Contact forces on a line: energy bounds for AABB and AAABB with masses 2 : 3

Particles on a continuous line, at zero total momentum, have H = Σpᵢ²/2mᵢ − Σgᵢⱼ δ(xᵢ − xⱼ), with ħ = 1, masses m_A = 2 and m_B = 3, and couplings g_AA = 0, g_AB = 2 and g_BB = −1. Like particles are bosons. Bound the bottom E of the spectrum of AABB and AAABB, and test its stability.

Bounds given as decimals are rounded outwards (lower ones down, upper ones up), and decimal values of ε down. Percentages come from the printed numbers.

Pairs. If the kinetic energy is shared out as Σaᵢⱼpᵢⱼ², with pᵢⱼ conjugate to xᵢ − xⱼ, each attractive pair contributes at least −g²/4a. With μ the reduced mass, the naive a = 1/[2μ(N − 1)], for N particles, drops the pairs' overall motion, and Hall and Post's a = (mᵢ + mⱼ)/(2μΣm) does not. Their optimized version also mixes spectators' momenta into each pᵢⱼ (particles are numbered alphabetically). Percentages are gaps to the best upper bound, relative to its size.
For AABB, the attractive pairs AB get a = 5/36 and E ≥ 4 × (−36/5) = −144/5 (191%), or a = 5/24 and E ≥ 4 × (−24/5) = −96/5 (94%). With p₁₃ = (p₁ − p₃)/2 − (23/160)p₂ + (1/40)p₄, the shares can be a = 0.3015, rounded down, and E ≥ −13.267 (34%).
For AAABB, the attractive pairs AB get a = 5/48 and E ≥ 6 × (−48/5) = −288/5 (244%), or a = 25/144 and E ≥ 6 × (−144/25) = −864/25 (106%). With p₁₄ = (p₁ − p₄)/2 − (65/362)(p₂ + p₃) − (17/362)p₅, the shares can be a = 0.2705, rounded down, and E ≥ −22.19 (32%).

Orderings. Cut space into the orderings of the particles, and split each contact's g into shares y and y′ for the two orderings that meet there. In one ordering, give the particles numbers u that step up by y from left to right. Completing the squares |∂ᵢΨ + 2mᵢuᵢΨ|², with Σmu shifted to 0, absorbs those shares and leaves the energy ε = −2[Σmu² − (Σmu)²/Σm], so E ≥ min ε. One choice is y = g/2. Another is Barta's, 2mᵢuᵢ = −∂ᵢ ln ψ for ψ = exp(−Σκᵢⱼ|xᵢ − xⱼ|) with κ = μg, and then ε is ψ's local energy. Mirror images are counted together.
For AABB, κ = 0 (AA), 12/5 (AB) and −3/2 (BB).
ordering | ε for y = g/2 | 2mu from ψ | its ε
AABB | −69/20 | −24/5, −24/5, 63/10, 33/10 | −399/20
ABAB | −124/5 | −24/5, 3/2, 0, 33/10 | −159/20
ABBA | −21/4 | −24/5, 3/2, −3/2, 24/5 | −12.270
BAAB | −12 | −33/10, 0, 0, 33/10 | −3.630
Halving is limited by ABAB, where u = (0, 1, 2, 3) and E ≥ −2[38 − 16²/10] = −124/5 (151%). Barta's choice is limited by AABB, and gives E ≥ −399/20 (102%).
For AAABB, κ = 0 (AA), 12/5 (AB) and −3/2 (BB).
ordering | ε for y = g/2 | 2mu from ψ | its ε
AAABB | −33/8 | −24/5, −24/5, −24/5, 87/10, 57/10 | −35.31
AABAB | −100/3 | −24/5, −24/5, 39/10, 0, 57/10 | −19.47
AABBA | −57/8 | −24/5, −24/5, 39/10, 9/10, 24/5 | −399/20
ABAAB | −76/3 | −24/5, −9/10, 0, 0, 57/10 | −11.31
ABABA | −44 | −24/5, −9/10, 0, 9/10, 24/5 | −11.79
BAAAB | −12 | −57/10, 0, 0, 0, 57/10 | −10.83
Halving is limited by ABABA, where u = (0, 1, 2, 3, 4) and E ≥ −2[70 − 24²/12] = −44 (163%). Barta's choice is limited by AAABB, and gives E ≥ −35.31 (111%).

Best shares. Maximizing min ε, with y + y′ ≥ g at each contact, is a convex problem, whose solution is rounded here. The last column compares its multipliers with the orderings' probabilities in the best one-term trial state, each rounded so that they add up to 1. For AABB:
ordering | y | ε | probability
AABB | 0, 1.67, −0.5 | −10.429 | 0.297 / 0.207
ABAB | 1.07, 0.33, 0.65 | −10.352 | 0.350 / 0.396
ABBA | 1.35, −0.5, 1.35 | −10.430 | 0.200 / 0.185
BAAB | 0.93, 0, 0.93 | −10.379 | 0.153 / 0.212
So E ≥ −10.430, and with six decimals in y, E ≥ −10.395 (5.0%, 0.06 s).
For AAABB:
ordering | y | ε | probability
AAABB | 0, 0, 1.91, −0.5 | −17.29 | 0.149 / 0.095
AABAB | 0, 1.31, 0.09, 0.77 | −17.18 | 0.195 / 0.181
AABBA | 0, 1.6, −0.5, 1.23 | −17.20 | 0.245 / 0.232
ABAAB | 0.8, 0.69, 0, 1.02 | −17.32 | 0.205 / 0.242
ABABA | 0.98, 0.4, 0.4, 0.98 | −17.16 | 0.131 / 0.156
BAAAB | 1.2, 0, 0, 1.2 | −17.28 | 0.075 / 0.094
So E ≥ −17.32, and with six decimals in y, E ≥ −17.24 (2.9%, 0.03 s).

Upper bounds. The state exp(−Σ c × gap between neighbours) is continuous if each rate c depends only on the two groups that the gap separates, and an ordering then has weight Π1/c, as does its mirror image.
For AABB, ψ has c = 24/5 (A|ABB), 33/10 (B|AAB), 48/5 (AA|BB) and 33/10 (AB|AB), and the weighted mean of its unrounded ε gives E ≤ −8.972. Rates (4.6, 4.3, 8.6, 4.5) give −9.710, and a sum of six such terms gives −9.898 (2.3 s).
For AAABB, ψ has c = 24/5 (A|AABB), 57/10 (B|AAAB), 48/5 (AA|ABB), 57/10 (AB|AAB) and 72/5 (BB|AAA), and the weighted mean of its unrounded ε gives E ≤ −16.00. Rates (4.9, 6.3, 9.1, 6.8, 13) give −16.57, and a sum of six such terms gives −16.75 (3.3 s).

Result. The same method bounds the fragments, whose energies are the break-up thresholds. For AABB, −10.395 ≤ E ≤ −9.898. The thresholds obey E(AAB) ≥ −5.010, E(AB) + E(AB) ≥ −4.800, E(ABB) ≥ −4.591 and E(BB) + E(AA) ≥ 0, so AABB is stable by at least 4.8. For AAABB, −17.24 ≤ E ≤ −16.75. The thresholds obey E(AABB) ≥ −10.40, E(AAAB) ≥ −7.76, E(AAB) + E(AB) ≥ −7.41 and E(ABB) + E(AA) ≥ −4.60, and the rest are no lower than the last, so AAABB is stable by at least 6.3.